Quantum Max Cut on a graph with 12 vertices and 18 edges, with weights

On 12 qubits, hᵢⱼ = (1 − SWAPᵢⱼ)/2 projects on a singlet. Bound the top eigenvalue λ of Σ w hᵢⱼ over the 18 edges:
w = 3 on 1–2, 1–6, 2–3, 3–4, 4–5, 5–6, 7–12, 8–9, 10–11
w = 2 on 2–11, 2–12, 4–9, 4–10, 6–7, 6–8, 7–8, 9–10, 11–12

Bounds are rounded outwards (lower ones down, upper ones up). Percentages come from the printed bounds, and the share of λ that the matching achieves is rounded down.

Any state's score bounds λ from below. A maximum cut, {1,3,5,8,10,12} | {2,4,6,7,9,11}, misses 2–11, 4–9, 6–7, and scores 39/2 as a product state. Singlets on the matching 1–6, 2–3, 4–5, 7–12, 8–9, 10–11 leave 1/4 on the other edges, and score 18 + 27/4 = 24.75.

From above, a star of d edges has Σh ≤ (d+1)/2, so the positive parts of 2⟨h⟩ − 1 form a fractional matching. Its dual, yᵢ + yⱼ ≥ w with y = 2 on {1,3,5,8,11,12} and 1 on {2,4,6,7,9,10}, gives λ ≤ (45 + 18)/2 = 31.5.

Squares of Hermitian operators are nonnegative, and expand by h² = h and {hᵢⱼ, hᵢₖ} = (hᵢⱼ + hᵢₖ − hⱼₖ)/2. Images are under the 6 symmetries generated by (1 5)(2 4)(7 8)(9 12)(10 11) and (1 5 3)(2 6 4)(7 9 11)(8 10 12).
  (5 − 3(h₁,₂ + h₂,₃) − (h₂,₁₁ + h₂,₁₂))² = 25 − 13.5(h₁,₂ + h₂,₃) − 5.5(h₂,₁₁ + h₂,₁₂) − 4.5h₁,₃ − 1.5(h₁,₁₁ + h₁,₁₂ + h₃,₁₁ + h₃,₁₂) − 0.5h₁₁,₁₂, weight 23, 3 images
  (7 − 2h₂,₁₁ − 5h₁₀,₁₁ − 3h₁₁,₁₂)² = 49 − 16h₂,₁₁ − 32.5h₁₀,₁₁ − 22.5h₁₁,₁₂ − 5h₂,₁₀ − 3h₂,₁₂ − 7.5h₁₀,₁₂, weight 2, 6 images
  (8 − 2h₂,₁₁ − 6h₁₀,₁₁ − 3h₁₁,₁₂)² = 64 − 19h₂,₁₁ − 45h₁₀,₁₁ − 27h₁₁,₁₂ − 6h₂,₁₀ − 3h₂,₁₂ − 9h₁₀,₁₂, weight 2, 6 images
The weighted sum is ≥ 0, with constant 3×23×25 + 6×2×49 + 6×2×64 = 3081. Dropping non-edges, each coefficient of −h should reach 104w:
  1–2, 1–6, 2–3, 3–4, 4–5, 5–6: 23×13.5 = 310.5, short by 1.5 each
  2–11, 2–12, 4–9, 4–10, 6–7, 6–8: 23×5.5 + 2×16 + 2×2×3 + 2×19 = 208.5
  7–8, 9–10, 11–12: 23×0.5 + 2×2×22.5 + 2×2×27 = 209.5
  7–12, 8–9, 10–11: 2×2×32.5 + 2×2×45 = 310, short by 2 each
Since h ≤ 1, λ ≤ (3081 + 15)/104 < 29.7693.

Diagonalization certifies 27.2525 ≤ λ ≤ 27.2526. Measured from the lower end, the stars are 16% off and these squares 9.2%. At level k of a hierarchy, a semidefinite program finds the best sum of squares of degree-k polynomials in Paulis or swaps:
  Pauli level 1 (14 moments): λ ≤ 36.9001, 35% off
  swap level 1 (279 moments, 0.1 s): λ ≤ 27.7417, 1.8% off
  Pauli level 2 (279 moments, 0.3 s): λ ≤ 27.3389, 0.32% off
  swap level 1 plus products of two edges (1092 moments, 3 s): λ ≤ 27.2528, 0.0011% off

Uncertified ⟨h⟩ at swap level 1 (in brackets, the top eigenstate), for one edge of each symmetry class: 0.70 (0.71) on 1–2, 0.35 (0.30) on 2–11, 0.49 (0.46) on 7–8, 0.88 (0.91) on 7–12. The relaxation puts 12.055 on the 36 pairs within {1,2,6…12}, where a total spin ≥ 1/2 allows (9 − 1)(9 + 3)/8 = 12. That constraint with its symmetry images gives 27.6965, closing 9% of the gap.

Total spin 6 scores 0. For each lower total spin S, the top eigenvalue, and its bound from swap level 1 with ⟨hS²⟩ = S(S+1)⟨h⟩ imposed:
  S = 5, irrep [11,1], dimension 12 − 1 = 11: x/2 ≈ 7.372, where x² − 18x + 48 = 0; bound 7.479
  S = 4, irrep [10,2], dimension 66 − 12 = 54: 13.845; bound 14.541
  S = 3, irrep [9,3], dimension 220 − 66 = 154: 19.023; bound 20.244
  S = 2, irrep [8,4], dimension 495 − 220 = 275: 23.002; bound 24.297
  S = 1, irrep [7,5], dimension 792 − 495 = 297: 25.671; bound 26.874
  S = 0, irrep [6,6], dimension 924 − 792 = 132: 27.253; bound 27.580
Only S = 0 has a bound reaching λ.

By the printed squares alone, the matching achieves 24.75/29.7693 ≥ 83.1% of λ.